Four spins coupled to two boson modes

X and Z are Pauli matrices, a string is a product of them, and a₁ and a₂ annihilate bosons. Enclose the lowest eigenvalue E₀ of
  (a) H = Z₃Z₄ − 3X₁ − 2X₂ − 3X₃ − 2X₄ + a₁†a₁ + (a₁ + a₁†)(Z₁ + Z₂ + 2Z₄) + 4a₂†a₂ + (a₂ + a₂†)(−Z₃ + 2Z₄)
  (b) H = Z₃Z₄ − 4X₁ − 2X₂ − 4X₃ − 4X₄ + a₁†a₁ + (a₁ + a₁†)(Z₁ + 2Z₂ + Z₄) + a₂†a₂ + (a₂ + a₂†)(−Z₃ − Z₄)
  (c) H = Z₃Z₄ − 3X₁ − X₂ − 3X₃ − X₄ + a₁†a₁ + (a₁ + a₁†)(2Z₁ + Z₂ + Z₄) + a₂†a₂ + (a₂ + a₂†)(−Z₃ + 2Z₄)
  (d) H = −Z₃Z₄ − 2X₁ − X₂ − 2X₃ − 3X₄ + a₁†a₁ + (a₁ + a₁†)(Z₁ + Z₂ + 2Z₄) + a₂†a₂ + (a₂ + a₂†)(Z₃ − Z₄)

Bounds are rounded outwards (lower ones down, upper ones up). Percentages come from the rounded numbers as printed.

(a) A mode of frequency ω that couples to a spin operator Q has ωa†a + (a + a†)Q = ω(a + Q/ω)†(a + Q/ω) − Q²/ω. The first term is nonnegative, and is dropped. Here Q²/ω is
  (Z₁ + Z₂ + 2Z₄)²/1 = 6 + 2Z₁Z₂ + 4Z₁Z₄ + 4Z₂Z₄, for a₁
  (−Z₃ + 2Z₄)²/4 = 5/4 − Z₃Z₄, for a₂
so H ≥ −29/4 + K, with K = 2Z₃Z₄ − 3X₁ − 2X₂ − 3X₃ − 2X₄ − 2Z₁Z₂ − 4Z₁Z₄ − 4Z₂Z₄. On any set of mutually anticommuting strings P, Σ⟨P⟩² ≤ 1, because the operator Σ⟨P⟩P has the mean Σ⟨P⟩² and squares to that same number. These inequalities can be added with weights. The weighted sets
  2 × {X₁, Z₁Z₂}
  2 × {X₁, Z₁Z₄}
  2 × {X₄, Z₁Z₄}
  3 × {X₂, Z₂Z₄}
  1 × {X₄, Z₂Z₄}
  3 × {Z₃Z₄, X₃}
add up to 3⟨Z₃Z₄⟩² + 4⟨X₁⟩² + 3⟨X₂⟩² + 3⟨X₃⟩² + 3⟨X₄⟩² + 2⟨Z₁Z₂⟩² + 4⟨Z₁Z₄⟩² + 4⟨Z₂Z₄⟩² ≤ 13. By Cauchy–Schwarz, with each squared coupling divided by its coefficient in that sum,
  ⟨K⟩² ≤ 13·(4/3 + 9/4 + 4/3 + 9/3 + 4/3 + 4/2 + 16/4 + 16/4) = 1001/4,
so E₀ ≥ −29/4 − √1001/2 ≥ −23.0693.

For an upper bound, give the spins (⟨Z⟩, ⟨X⟩) = (0.96, 0.28), (0.96, 0.28), (−0.6, 0.8), (1, 0), so that ⟨Q⟩ is 3.92 for a₁ and 2.6 for a₂. A coherent state with a = −⟨Q⟩/ω adds −⟨Q⟩²/ω, and ⟨H⟩ = −0.6 − 3·0.28 − 2·0.28 − 3·0.8 − 15.3664 − 0.25·6.76 = −21.4564.

Hence −23.0693 ≤ E₀ ≤ −21.4564, a gap of 7.5% of the trial energy's depth below the mean over all spin states with no bosons (at 0).

(b) Here Q²/ω is
  (Z₁ + 2Z₂ + Z₄)²/1 = 6 + 4Z₁Z₂ + 2Z₁Z₄ + 4Z₂Z₄, for a₁
  (−Z₃ − Z₄)²/1 = 2 + 2Z₃Z₄, for a₂
so H ≥ −8 + K, with K = −Z₃Z₄ − 4X₁ − 2X₂ − 4X₃ − 4X₄ − 4Z₁Z₂ − 2Z₁Z₄ − 4Z₂Z₄. The weighted sets
  4 × {X₁, Z₁Z₂}
  2 × {X₄, Z₁Z₄}
  2 × {X₂, Z₂Z₄}
  2 × {X₄, Z₂Z₄}
  3 × {Z₃Z₄, X₃}
add up to 3⟨Z₃Z₄⟩² + 4⟨X₁⟩² + 2⟨X₂⟩² + 3⟨X₃⟩² + 4⟨X₄⟩² + 4⟨Z₁Z₂⟩² + 2⟨Z₁Z₄⟩² + 4⟨Z₂Z₄⟩² ≤ 13. By Cauchy–Schwarz,
  ⟨K⟩² ≤ 13·(1/3 + 16/4 + 4/2 + 16/3 + 16/4 + 16/4 + 4/2 + 16/4) = 1001/3,
so E₀ ≥ −26.2666.

For an upper bound, give the spins (⟨Z⟩, ⟨X⟩) = (−0.8, 0.6), (−1, 0), (−0.28, 0.96), (−0.96, 0.28), so that ⟨Q⟩ is −3.76 for a₁ and 1.24 for a₂. Then ⟨H⟩ = (−0.28)·(−0.96) − 4·0.6 − 4·0.96 − 4·0.28 − 14.1376 − 1.5376 = −22.7664.

Hence −26.2666 ≤ E₀ ≤ −22.7664, a gap of 15% of the trial energy's depth below the mean over all spin states with no bosons (at 0).

(c) Here Q²/ω is
  (2Z₁ + Z₂ + Z₄)²/1 = 6 + 4Z₁Z₂ + 4Z₁Z₄ + 2Z₂Z₄, for a₁
  (−Z₃ + 2Z₄)²/1 = 5 − 4Z₃Z₄, for a₂
so H ≥ −11 + K, with K = 5Z₃Z₄ − 3X₁ − X₂ − 3X₃ − X₄ − 4Z₁Z₂ − 4Z₁Z₄ − 2Z₂Z₄. The weighted sets
  4 × {X₁, Z₁Z₂}
  2 × {X₁, Z₁Z₄}
  2 × {X₄, Z₁Z₄}
  2 × {X₂, Z₂Z₄}
  5 × {Z₃Z₄, X₃}
add up to 5⟨Z₃Z₄⟩² + 6⟨X₁⟩² + 2⟨X₂⟩² + 5⟨X₃⟩² + 2⟨X₄⟩² + 4⟨Z₁Z₂⟩² + 4⟨Z₁Z₄⟩² + 2⟨Z₂Z₄⟩² ≤ 15. By Cauchy–Schwarz,
  ⟨K⟩² ≤ 15·(25/5 + 9/6 + 1/2 + 9/5 + 1/2 + 16/4 + 16/4 + 4/2) = 579/2,
so E₀ ≥ −11 − √1158/2 ≥ −28.0147.

For an upper bound, give the spins (⟨Z⟩, ⟨X⟩) = (0.96, 0.28), (1, 0), (−0.96, 0.28), (1, 0), so that ⟨Q⟩ is 3.92 for a₁ and 2.96 for a₂. Then ⟨H⟩ = −0.96 − 3·0.28 − 3·0.28 − 15.3664 − 8.7616 = −26.768.

Hence −28.0147 ≤ E₀ ≤ −26.768, a gap of 4.7% of the trial energy's depth below the mean over all spin states with no bosons (at 0).

(d) Here Q²/ω is
  (Z₁ + Z₂ + 2Z₄)²/1 = 6 + 2Z₁Z₂ + 4Z₁Z₄ + 4Z₂Z₄, for a₁
  (Z₃ − Z₄)²/1 = 2 − 2Z₃Z₄, for a₂
so H ≥ −8 + K, with K = Z₃Z₄ − 2X₁ − X₂ − 2X₃ − 3X₄ − 2Z₁Z₂ − 4Z₁Z₄ − 4Z₂Z₄. The weighted sets
  6 × {X₁, Z₁Z₂}
  4 × {X₁, Z₁Z₄}
  8 × {X₄, Z₁Z₄}
  5 × {X₂, Z₂Z₄}
  7 × {X₄, Z₂Z₄}
  6 × {Z₃Z₄, X₃}
add up to 6⟨Z₃Z₄⟩² + 10⟨X₁⟩² + 5⟨X₂⟩² + 6⟨X₃⟩² + 15⟨X₄⟩² + 6⟨Z₁Z₂⟩² + 12⟨Z₁Z₄⟩² + 12⟨Z₂Z₄⟩² ≤ 36. By Cauchy–Schwarz,
  ⟨K⟩² ≤ 36·(1/6 + 4/10 + 1/5 + 4/6 + 9/15 + 4/6 + 16/12 + 16/12) = 966/5,
so E₀ ≥ −21.8997.

For an upper bound, give the spins (⟨Z⟩, ⟨X⟩) = (0.96, 0.28), (1, 0), (−0.8, 0.6), (0.96, 0.28), so that ⟨Q⟩ is 3.88 for a₁ and −1.76 for a₂. Then ⟨H⟩ = −(−0.8)·0.96 − 2·0.28 − 2·0.6 − 3·0.28 − 15.0544 − 3.0976 = −19.984.

Hence −21.8997 ≤ E₀ ≤ −19.984, a gap of 9.6% of the trial energy's depth below the mean over all spin states with no bosons (at 0).